The mixture A₂₀B₅ in a three-dimensional trap, with Gaussian forces

20 bosons A of mass 3 and five bosons B of mass 1 move in ℝ³, each with p²/2m + ½mx² (ħ = ω = 1). A pair at distance r has V = 0 for AA, V = −0.6 exp(−r²) for AB and V = 0 for BB. E is the ground-state energy.

Bounds, including those on the pairs' levels, are rounded outwards (lower ones down, upper ones up). The gap and percentages come from the printed numbers.

The total mass is 60 + 5 = 65. Post's identity makes H − 3/2 a sum of pair terms ½wp² + ½kr² + V, with k = mm′/65 and w = (m + m′)²/(65mm′). Bazley's projection certifies their levels.
pair | number | k | w | √(wk) | first order | level ≥
AA | 190 | 9/65 | 4/65 | 0.09231 | 0.1385 + 0 | 0.1384
AB | 100 | 3/65 | 16/195 | 0.06154 | 0.0923 − 0.1683 | −0.1974
BB | 10 | 1/65 | 4/65 | 0.03077 | 0.0462 + 0 | 0.0461
So E ≥ 1.5 + 190 × 0.1384 − 100 × 0.1974 + 10 × 0.0461 = 8.5170.

The internal kinetic energy of A₂₀ and B₅ can be reshared, since any normalized mix of pᵢ − P/N, pⱼ − P′/N′ and two species' relative momentum is conjugate to r, with P and P′ their total momenta. A share s from N bosons of total mass M gives like pairs w = 4s/M, and n unlike pairs √w = Σ√(s(N − 1)²/Mn) + √((M + M′)²/65MM′n). A gives 0.582 (was 12/13) to AA and 0.418 (was 1/13) to AB; B gives 0.99 (was 12/13) to AB and 0.01 (was 1/13) to BB (0.20 s to optimize).
pair | w, rounded down | √(wk) | first order | level ≥
AA | 0.582 × 1/15 ≥ 0.038800 | 0.073296 | 0.1099 + 0 | 0.1099
AB | [√(0.418 × 361/6000) + √(0.99 × 4/125) + √(13/6000)]² ≥ 0.14678 | 0.08231 | 0.1235 − 0.1292 | −0.0972
BB | 0.01 × 4/5 ≥ 0.0080000 | 0.01109 | 0.0166 + 0 | 0.0166
Now E ≥ 1.5 + 190 × 0.1099 − 100 × 0.0972 + 10 × 0.0166 = 12.8270.

From above take exp(−½Σar²), with a = 0.156 for AA, 0.139 for AB and 0.0254 for BB. A pair has ⟨r²⟩ = (3/2)R and ⟨exp(−r²)⟩ = (1 + R)^(−3/2), where R is its resistance in a network of conductances a. Modes within A have stiffness 20 × 0.156 + 5 × 0.139 = 3.815 and within B have stiffness 20 × 0.139 + 5 × 0.0254 = 2.907. Energies are rounded up.
pair | R | (3/4)a(1/m + 1/m′) | (3/4)kR | ⟨V⟩ | all such pairs
AA | 2/3.815 ≈ 0.52425 | 0.07800 | 0.05445 | 0 | 25.16550
AB | (19/20)/3.815 + (4/5)/2.907 + 1/13.90 ≈ 0.59616 | 0.13900 | 0.02064 | −0.29753 | −13.78900
BB | 2/2.907 ≈ 0.6880 | 0.03810 | 0.00794 | 0 | 0.46040
With the centre of mass, E ≤ 13.3369.

So 12.8270 ≤ E ≤ 13.3369. The gap 0.5099 is 1.7% of the trial state's Σ|⟨V⟩| = 29.8, and resharing closed 89% of Post's. Gaussians of the unrounded widths overshoot the reshared levels by totals of 0.0111 for AA, 0.4968 for AB and 0.0006 for BB, leaving 0.0014 for the trial state's extra kinetic energy and rounding. Without the trap this state has internal energy −0.652 or less, so some of the atoms bind by themselves.

Changing only AB gives:
V for AB | A's share to AB | Post | reshared | upper
0.6 exp(−r²) | 0.046 | 45.417 | 45.496 | 48.768
−0.3 exp(−r²) | 0.242 | 25.557 | 26.727 | 27.036
−1.2 exp(−r²) | 0.646 | −32.363 | −20.342 | −19.741